Ground-state bootstrap of coupled anharmonic modes

On the whole of ℝ², with ħ = 1, H = ½(p_x² + p_y²) + V and
  V = −0.5x² + x⁴ − 0.5y² + y⁴ + 0.25xy + 0.5y.
Bound the ground energy E₀ on both sides.

Bounds, including derived ones, are rounded outwards (lower ones down, upper ones up). Widths, growth factors and percentages come from the printed numbers, and keep two significant digits.

The partial derivatives of V are
  V_x = 4x³ − x + 0.25y
  V_y = 4y³ + 0.25x − y + 0.5
Stationarity, ⟨[H, O]⟩ = 0, gives
  O = xp_x: ⟨p_x²⟩ = 4⟨x⁴⟩ − ⟨x²⟩ + 0.25⟨xy⟩
  O = yp_y: ⟨p_y²⟩ = 4⟨y⁴⟩ + 0.25⟨xy⟩ − ⟨y²⟩ + 0.5⟨y⟩
  O = p_x: 4⟨x³⟩ − ⟨x⟩ + 0.25⟨y⟩ = 0
  O = p_y: 4⟨y³⟩ + 0.25⟨x⟩ − ⟨y⟩ + 0.5 = 0
So E₀ = ⟨ε⟩, with ε = 3x⁴ + 3y⁴ − x² + 0.5xy − y² + 0.75y.

Every state has ⟨O†O⟩ ≥ 0, and the ground state also has ⟨O†[H, O]⟩ ≥ 0, as O cannot lower its energy. For O = ∂_x + W, with a polynomial W, these are ⟨P⟩ ≥ 0 and ⟨N⟩ ≥ 0, where
  P = xV_x + W² − W_x, N = ½V_xx − 2WV_x + 0.5|∇W|², and likewise in the other variables.

From below:
  O = ∂_x + x + 0.1y: P₁ = 4x⁴ + 0.45xy + 0.01y² − 1
  O = ∂_y + 0.3 + 0.1x + y − 0.4y²: P₂ = 4.16y⁴ − 0.08xy² − 0.8y³ + 0.01x² + 0.45xy − 0.24y² + 0.06x + 1.9y − 0.91
  ε − 0.5P₁ − 0.5P₂ = x⁴ + 0.92y⁴ + 0.04xy² + 0.4y³ − 1.005x² + 0.05xy − 0.885y² − 0.03x − 0.2y + 0.955
This equals 0.42 + vᵀGv, where the positive pivots of G's Gaussian elimination show that it is a sum of squares:
  v = (y², x², y, x, 1), G = [0.92, 0, 0.2, 0.02, −0.48; 0, 1, 0, 0, −0.52; 0.2, 0, 0.075, 0.025, −0.1; 0.02, 0, 0.025, 0.035, −0.015; −0.48, −0.52, −0.1, −0.015, 0.535], pivots ≈ 0.92, 1.0, 0.032, 0.021, 0.011
Hence E₀ ≥ 0.42.

From above:
  O = ∂_x + 2.8x: N₃ = −22.4x⁴ + 11.6x² − 1.4xy + 3.42
  O = ∂_y + 2.5y: N₄ = −20y⁴ − 1.25xy + 11y² − 2.5y + 2.625
  −ε − 0.16N₃ − 0.2N₄ − 0.01V_x + 0.15V_y = 0.584x⁴ + y⁴ − 0.04x³ + 0.6y³ − 0.856x² − 0.026xy − 1.2y² + 0.0475x − 0.4025y − 0.9972
This equals −1.78 + vᵀGv:
  v = (y², x², y, x, 1), G = [1, 0, 0.3, 0, −0.65; 0, 0.584, 0, −0.02, −0.44; 0.3, 0, 0.1, −0.013, −0.20125; 0, −0.02, −0.013, 0.024, 0.02375; −0.65, −0.44, −0.20125, 0.02375, 0.7828], pivots ≈ 1.0, 0.58, 0.010, 0.0064, 0.025
Hence E₀ ≤ 1.78.

Give weight 1 to x and y and weight 2 to each momentum. Both conditions, for all O up to a total weight, and stationarity, for products of two such O, form a semidefinite program in the moments. Its least and greatest ⟨H⟩ bound E₀, and its duals are checked exactly. The width between the bounds is relative to the zero-point energy, E₀ − min V ≈ 1.49.

constraints | free moments | lower | upper | width | seconds
⟨V⟩ with position moments only | 14 | −0.5117 | none | — | 0.02
weight 2, without ⟨O†[H, O]⟩ ≥ 0 | 11 | 0.46 | none | — | 0.03
weight 2 (8 operators) | 17 | 0.46 | 1.70 | 0.83 | 0.03
weight 3 (16 operators) | 35 | 0.9641 | 1.052 | 0.059 | 0.1
weight 4 (30 operators) | 52 | 0.973408 | 0.9757 | 0.0015 | 0.5
weight 5 (50 operators) | 85 | 0.97345859 | 0.9734634 | 3.2×10⁻⁶ | 3
weight 6 (80 operators) | 115 | 0.97345875 | 0.97345881 | 4.0×10⁻⁸ | 13

Trial states give E₀ ≤ 0.9756 (Hartree product) and E₀ ≤ 0.97345877 (44 oscillator states a variable). The bootstrap's upper bound passes the first at weight 5.

With constraints left out at weight 4, each bound's distance from the opposite end of the best interval, [0.97345875, 0.97345877], grows by the factor in brackets:

restriction | lower | upper
momenta appear in no product | 0.955 (×360) | 1.70 (×320)
no O above weight 2 mixes variables | 0.973378 (×1.6) | 0.9760 (×1.1)
⟨O†[H, O]⟩ ≥ 0 only to weight 3, stationarity kept | 0.9663 (×140) | 1.052 (×35)
⟨O†O⟩ only to weight 3 | 0.9665 (×140) | 1.010 (×16)
no O of weight 4 acts on y | 0.9679 (×110) | 1.011 (×17)

The same constraints bound other means. The further columns are uncertified.

mean of | certified at weight 4 | a loose optimum at weight 2, without ⟨O†[H, O]⟩ ≥ 0 | Hartree product state
x | [0.0222, 0.0241] | 0.0050 | 0.023
y | [−0.2143, −0.2121] | −0.10 | −0.21
x² | [0.3268, 0.3290] | 0.51 | 0.33
y² | [0.3576, 0.3595] | 0.50 | 0.36
xy | [−0.0220, −0.0206] | −0.060 | −0.0049
x⁴ | [0.28221, 0.28279] | 0.26 | 0.28
p_x² | [0.7963, 0.7975] | 0.50 | 0.80

The covariance of x and y is in [−0.0173, −0.0154], so they are anticorrelated. The variance of y is at least 0.311, so the dipole sum rule makes its polarizability at least 4 × 0.311² ≥ 0.386. A Gaussian with variances 0.31 and 0.29, centred at (0.02, −0.19), gives E₀ ≤ 1.0256, above the best upper bound by 3.5% of the zero-point energy.